The ground-state spin of Fe₁₀Mn₅ as a tube of 3 stacked pentagons

Sites 1…5, 11…15 are Fe³⁺ (s = 5/2); sites 6…10 are Mn³⁺ (s = 2). H = Σ J Sᵢ·Sⱼ over 25 bonds (model values, cm⁻¹):
J = 20 on the path 1–2–…–5, the path 11–12–…–15, 1–5, 1–6, 2–7, 3–8, 4–9, 5–10, 6–11, 7–12, 8–13, 9–14, 10–15, 11–15
J = 6 on 6–7, 6–10, 7–8, 8–9, 9–10
Without diagonalizing, which total spin from 0 to 35 has the least energy E(S)? M is the total Sᶻ.

Bounds are rounded outwards (lower ones down, upper ones up). Differences and the percentage come from the printed bounds.

Lieb–Mattis fails on the loop 1–2–3–4–5–1, with its 5 antiferromagnetic bonds. A best collinear state turns 2, 4, 6, 8, 10, 12, 14 down and frustrates 1–5, 6–10, 11–15, for an energy −2370 + 2×274 = −1822 and |M| = 3. A matrix-product state certifies E(0) ≤ −2382.3. Any sector with a lower bound above that is out.

Split H − 128M into solvable pieces and their symmetry images, whose minima add up to a lower bound. S(A) sums the spins on the sites A, and a ⊗ b → c gives the sizes of two spins and of their sum. M′ is a piece's own M:
  16 S₁·S₂ − 32M′ is least at 5/2 ⊗ 5/2 → 1: 16×(−7.75) − 32×1 = −156; likewise S₁·S₅, S₂·S₃, S₃·S₄, S₄·S₅, S₁₁·S₁₂, S₁₁·S₁₅, S₁₂·S₁₃, S₁₃·S₁₄ and S₁₄·S₁₅
  14 S₁·S₆ − 35M′ is least at 5/2 ⊗ 2 → 3/2: 14×(−5.5) − 35×(3/2) = −129.5; likewise S₂·S₇, S₃·S₈, S₄·S₉, S₅·S₁₀, S₆·S₁₁, S₇·S₁₂, S₈·S₁₃, S₉·S₁₄ and S₁₀·S₁₅
  0.5 S₁·S(2,5) is least at 5/2 ⊗ 5 → 5/2: 0.5×(−15) = −7.5 [10 images]
  3 S(1,7)·S(2,6) − 14.5M′ is least at 9/2 ⊗ 9/2 → 4: 3×(−14.75) − 14.5×4 = −102.25 [10 images]
Bonds in several pieces get their full J: 16 + 3 + 2×0.5 = 20 on 1–2; 14 + 2×3 = 20 on 1–6; 2×3 = 6 on 6–7 (and bonds equivalent by symmetry). The pieces' fields total 35 + 2×32 + 2×14.5 = 128 on 1…5, 11…15; 2×35 + 4×14.5 = 128 on 6…10. The sum is −10×156 − 10×129.5 − 10×7.5 − 10×102.25 = −3952.5, so at M = S, E(S) ≥ −3952.5 + 128S. That reaches −2382.3 at S ≈ 12.27, and excludes S ≥ 13.

A moment bound minimizes ⟨H⟩ requiring only ⟨O†O⟩ ≥ 0 for spin polynomials O of a given degree (at degree 3, scalars and vectors on connected sites), and that S² acts as S(S+1) in the moments used. Optimality adds two facts about a sector's lowest state: ⟨[H, Sᵢ·Sⱼ×Sₖ]⟩ = 0, and ⟨[O, [H, O]]⟩ ≥ 0 for O = Σ c Sᵢ·Sⱼ. Certified bounds on E(S) (costs are for S = 0), with a dash where one wasn't run:
S | multiplets | degree 1 (10 moments, <0.1 s) ≥ | degree 2 (339, 0.3 s) ≥ | + optimality (339, 0.5 s) ≥ | + degree 3 (1641, 5 s) ≥ | trial ≤
0 | 1.4×10⁸ | −3010.6 | −2407.5 | −2402.5 | −2388.1 | −2382.3
1 | 4.2×10⁸ | −3003.3 | −2400.6 | −2395.3 | −2381.0 | −2371.6
2 | 6.7×10⁸ | −2988.7 | −2386.0 | −2380.6 | – | –
3 | 8.8×10⁸ | −2966.9 | −2364.0 | – | – | –
4 | 1.0×10⁹ | −2937.7 | −2334.5 | – | – | –
5 | 1.1×10⁹ | −2901.3 | −2297.5 | – | – | –
6 | 1.1×10⁹ | −2857.6 | −2253.1 | – | – | –
7 | 1.1×10⁹ | −2806.6 | −2201.1 | – | – | –
8 | 1.0×10⁹ | −2748.3 | −2141.5 | – | – | –
9 | 9.3×10⁸ | −2682.7 | −2074.3 | – | – | –
10 | 8.1×10⁸ | −2609.8 | −1999.3 | – | – | –
11 | 6.7×10⁸ | −2529.6 | −1916.4 | – | – | –
12 | 5.4×10⁸ | −2442.2 | −1825.7 | – | – | –
The spins not listed are already excluded.

Degree 1 removes none; degree 2 removes S = 3 to 12; optimality removes S = 2; degree 3 removes S = 1. E(0) is enclosed to 5.8 cm⁻¹ (0.24% of 2382.3). So the ground state has S = 0, and not the collinear 3. The lowest level of another spin lies between −2381 + 2382.3 = 1.3 and −2371.6 + 2388.1 = 16.5 cm⁻¹ higher.

Uncertified, symmetrized ⟨Sᵢ·Sⱼ⟩ at S = 0 in the last relaxation (trial state in brackets), for one bond of each symmetry class: −5.76 (−5.73) on 1–2, −5.69 (−5.69) on 1–6, −3.27 (−3.26) on 6–7.